A strict-correlation bound on the ground state of two electrons hopping on 12 sites of a simple cubic lattice

A finite lattice model has two spin-polarized electrons, at most one per site. The sites are A (0,0,0), B (0,1,0), C (1,1,0), D (0,0,1), E (1,0,1), F (0,1,1), G (1,1,1), H (0,0,2), J (1,0,2), K (0,1,2), L (1,1,2), M (0,1,3). The Coulomb pair energy 60/r is rounded to w = 60, 42, 35, 30, 27, 24, 20, 19 at squared distances r² = 1, 2, 3, 4, 5, 6, 9, 10. A trap 12r² around F gives the rounded site energies v = A 24, B 12, C 24, D 12, E 24, F 0, G 12, H 24, J 36, K 12, L 24, M 48. With n_i counting the particles on site i, the Hamiltonian is Ĥ = T + Σ v_i n_i + W, where W is the total repulsion and T hops with amplitude −t = −20 along the bonds AB, AD, BC, BF, CG, DE, DF, DH, EG, EJ, FG, FK, GL, HJ, HK, JL, KL, KM. E₀ is its lowest eigenvalue.

Bounds are rounded outwards (lower ones down, upper ones up). Gaps come from the printed numbers.

The pair energies are
   B  C  D  E  F  G  H  J  K  L  M
A 60 42 60 42 42 35 30 27 27 24 19
B    60 42 35 60 42 27 24 30 27 20
C       35 42 42 60 24 27 27 30 19
D          60 60 42 60 42 42 35 27
E             42 60 42 60 35 42 24
F                60 42 35 60 42 30
G                   35 42 42 60 27
H                      60 60 42 42
J                         42 60 35
K                            60 60
L                               42

Upper bounds. Without hopping, the best configuration (list of occupied sites) is BK, with repulsion 30 and site energy 24, so E₀ ≤ 54. A trial vector from diagonalizing 66 states gives E₀ ≤ −30.33, with ⟨n⟩ = A 0.14, B 0.42, C 0.14, D 0.11, E 0.06, F 0.22, G 0.11, H 0.18, J 0.13, K 0.29, L 0.18, M 0.03 (rounding makes them total 2.01). Gaps are relative to the 84.33 that hopping gains.

Lower bounds. For any potential u, Ĥ = (T + Σ (v_i + u_i) n_i) + (W − Σ u_i n_i). The first part describes free fermions, and is at least the sum of its lowest filled levels, which are rounded down here. The second is classical, and is at least its minimum over the 66 configurations.
1. Take u = 0. The filled levels sum to −51.18 − 16.66 = −67.84. The classical minimum is 19, at AM (tied with CM). So E₀ ≥ −48.84 (gap 22%).
2. Take u = −v, which leaves bare hopping. The filled levels sum to −65.32 − 36.41 = −101.73. The classical minimum is 30 + 24 = 54, at BK. So E₀ ≥ −47.73 (gap 21%).
3. Take the mean field of the trial occupations, Σ_{j≠i} w_ij ⟨n_j⟩, rounded and shifted: u = (12, 0, 12, 25, 20, 28, 25, 12, 10, 11, 12, 2). The filled levels sum to −33.23 − 8.79 = −42.02. The classical minimum is 42 − 50 = −8, at DG. So E₀ ≥ −50.02 (gap 23%).
4. Maximize over u, which is Kohn–Sham theory with the strictly correlated functional, and round: u = (11, 14, 11, 19, 12, 26, 19, 9, 5, 12, 9, 0). The filled levels sum to −34.63 − 5.04 = −39.67. The classical minimum is 27 − 23 = 4, at AK (tied with 10 others). So E₀ ≥ −35.67 (gap 6.3%).

Before u is rounded, mixtures of the free ground states and of the classical minima share one density, A 0.13, B 0.37, C 0.13, D 0.13, E 0.07, F 0.24, G 0.13, H 0.17, J 0.14, K 0.28, L 0.17, M 0.03 (uncertified; rounding makes them total 1.99). The determinant of the filled levels is itself a trial state, with energy at most −29.5. The gap of 5.34 has two sources: the trial vector lies 0.70 above step 4's sum of levels and 4.64 above its classical minimum. Eight of the vector's likeliest configurations are
configuration | repulsion W | Σu | W − Σu above its minimum | probability
BK | 30 | 26 | 0 | 0.111
BH | 27 | 23 | 0 | 0.068
BL | 27 | 23 | 0 | 0.068
BJ | 24 | 19 | 1 | 0.046
FK | 60 | 38 | 18 | 0.046
AK | 27 | 23 | 0 | 0.041
CK | 27 | 23 | 0 | 0.041
FH | 42 | 35 | 3 | 0.038

Changing the hopping, with u optimized anew and each gap relative to that hopping's gain:
t | E₀ ≥, with u = 0 | E₀ ≥, best u | E₀ ≤ | gap
1 | 30.4 | 52.995 | 53.408 | 70%
3 | 26.7 | 46.64 | 48.92 | 45%
10 | −0.8 | 14.30 | 18.75 | 13%
20 | −48.9 | −35.67 | −30.33 | 6.3%
30 | −98.8 | −86.10 | −80.48 | 4.2%
100 | −453.4 | −441.39 | −435.36 | 1.2%